Exactly solvable pieces for the spin-3/2 Heisenberg model on a five-coordinated tetragonal net, J = (1, 1, 1)

Spins 3/2 sit on an infinite five-coordinated tetragonal net. Its 3D cell has eight sites (A1 to A8), and A3(0,0,−1) is A3 shifted by (0,0,−1) cells. Each cell's 20 bonds form three symmetry classes:
class 1, J₁ = 1: A1–A6, A2–A8, A3–A4, A5–A7 (making dimers)
class 2, J₂ = 1: A1–A3, A1–A3(0,0,−1), A2–A5, A2–A5(0,0,−1), A4–A6, A4–A6(0,0,1), A7–A8, A7–A8(0,0,1) (making chains)
class 3, J₃ = 1: A1–A2, A1–A2(0,−1,0), A3–A7(0,−1,0), A3–A7(−1,−1,0), A4–A5, A4–A5(−1,0,0), A6–A8(−1,0,0), A6–A8(−1,−1,0) (making chains)
H = Σ J Sᵢ·Sⱼ counts each bond once, with ħ = 1. Bound the ground-state energy per site, e.

Decimal bounds are rounded outwards (lower ones down, upper ones up). Gaps and percentages come from the printed numbers.

Let cₖ be the mean of ⟨S·S⟩ over class k. The classes have 1/2, 1 and 1 bonds per site, so e = (1/2)c₁ + c₂ + c₃. An operator inequality on a small piece, averaged over its symmetry copies, constrains c₁, c₂ and c₃ in any state. Minimizing e under such constraints gives a lower bound. A piece's sites are numbered as listed, and a sum of spins shares its letter with its quantum number.

Single bonds allow −15/4 ≤ c₁, c₂, c₃ ≤ 9/4, so e ≥ −75/8, with the optimum c = (−15/4, −15/4, −15/4).

Stars.
(a) On the five-arm star {A1, A2, A3, A6, A2(0,−1,0), A3(0,0,−1)}, K = S₂+…+S₆ and T = S₁+K give S₁·K = (1/2)T(T+1) − (1/2)K(K+1) − 15/8, with minimum −51/4 at (K, T) = (15/2, 6) (next −45/4 at (13/2, 5), then −39/4 at (11/2, 4)). Its bonds 1–4 (class 1), 1–3, 1–6 (class 2) and 1–2, 1–5 (class 3) give c₁ + 2c₂ + 2c₃ ≥ −51/4, which the last optimum's −75/4 violates.
By (a), e = (1/2)(c₁ + 2c₂ + 2c₃) ≥ −51/8, now at c = (−15/4, −9/4, −9/4).

Complete multipartite pieces.
(b) On the square {A1, A4, A3, A6} (opposite corners first), K = S₁+S₂, L = S₃+S₄ and T = K+L give K·L = (1/2)T(T+1) − (1/2)L(L+1) − (1/2)K(K+1), with minimum −12 at (K, L, T) = (3, 3, 0) (next −11 at (3, 3, 1)). Its bonds 1–4, 2–3 (class 1) and 1–3, 2–4 (class 2) give 2c₁ + 2c₂ ≥ −12, which the last optimum's −12 just meets.
They gain nothing, as c = (−15/4, −9/4, −9/4) still satisfies the one inequality kept for these pieces.

Trial states give upper bounds.
Point the spins in a plane, with A1 at 0°, A2 at 135°, A3 at 225°, A4 at 45°, A5 at 270°, A6 at 180°, A7 at 90°, A8 at 315° in every cell. Then c₁ = (9/4)cos 180°, c₂ = (9/4)cos 135° and c₃ = (9/4)cos 135°, so e ≤ −4.3069.
Put A3, A5, A6 and A8 down and A1, A2, A4 and A7 up in every cell. Then 4 of 4, 8 of 8 and 4 of 8 bonds are antiparallel, so c = (−9/4, −9/4, 0) and e ≤ −27/8 = −3.375.
On each antiparallel bond, with i up and j down, now apply exp(−2iθ SˣᵢSʸⱼ), and write s = sin θ, u = cos θ. These gates commute, and a partner of spin S shortens a site's mean spin by u^(2S). Summing 2S over a site's partners gives m = 9 (A1, A2, A6, A8) and 15 (A3, A4, A5, A7). With g = uᵐ⁻¹, a gated bond's ⟨S·S⟩ is multiplied by gᵢgⱼ + s(gᵢ + gⱼ), and any other's by u^(2S) for each partner that its ends don't share:
  c₁ = −(9/8)u¹⁶ − (9/8)u²⁸ − (9/4)su⁸ − (9/4)su¹⁴
  c₂ = −(9/4)u²² − (9/4)su⁸ − (9/4)su¹⁴
  c₃ = (9/8)u¹⁸ − (9/8)u²⁸ − (9/4)su¹⁴
At s = 0.1, c ≈ (−2.4413, −2.4404, −0.1593) and e ≤ −3.8203.

Each row keeps the pieces above it, except in the last column. Gaps run from the exact fractions above to the −4.3069 of the coplanar state, relative to its magnitude.
pieces added | inequalities kept for these pieces (the strongest for each left side) | e ≥ | gap | e ≥ from these and single bonds
single bonds | 6 | −9.3750 | 118% | −9.3750
stars | 13 | −6.3750 | 48% | −6.3750
complete multipartite pieces | 1 | −6.3750 | 48% | −8.6250
The last column also rests on:
  for complete multipartite pieces, e = (1/2)c₂ + c₃ + (1/4)(2c₁ + 2c₂) ≥ −15/8 − 15/4 − 3 = −69/8
Of the inequalities kept in all rows together, twelve aren't printed above, as no bound in the table needs them.

So −6.3750 ≤ e ≤ −4.3069. With e ≤ −4.3069, the inequalities above force c₂ ≤ 1.319; c₃ ≤ 0.569.

Varying J₃ alone also uses:
  c₁ + 2c₃ ≥ −33/4, from equal weights on the three-arm star {A1, A2, A6, A2(0,−1,0)}
  c₁ + 2c₂ ≥ −33/4, from equal weights on the three-arm star {A1, A3, A6, A3(0,0,−1)}
  2c₂ + 2c₃ ≥ −21/2, from equal weights on the four-arm star {A1, A2, A3, A2(0,−1,0), A3(0,0,−1)}
The bound is then a broken line:
J₃ | optimal c | e ≥
0 to 1 | (−15/4, −9/4, −9/4) | −33/8 − (9/4)J₃
1 to 2 | (−9/4, −9/4, −3) | −27/8 − 3J₃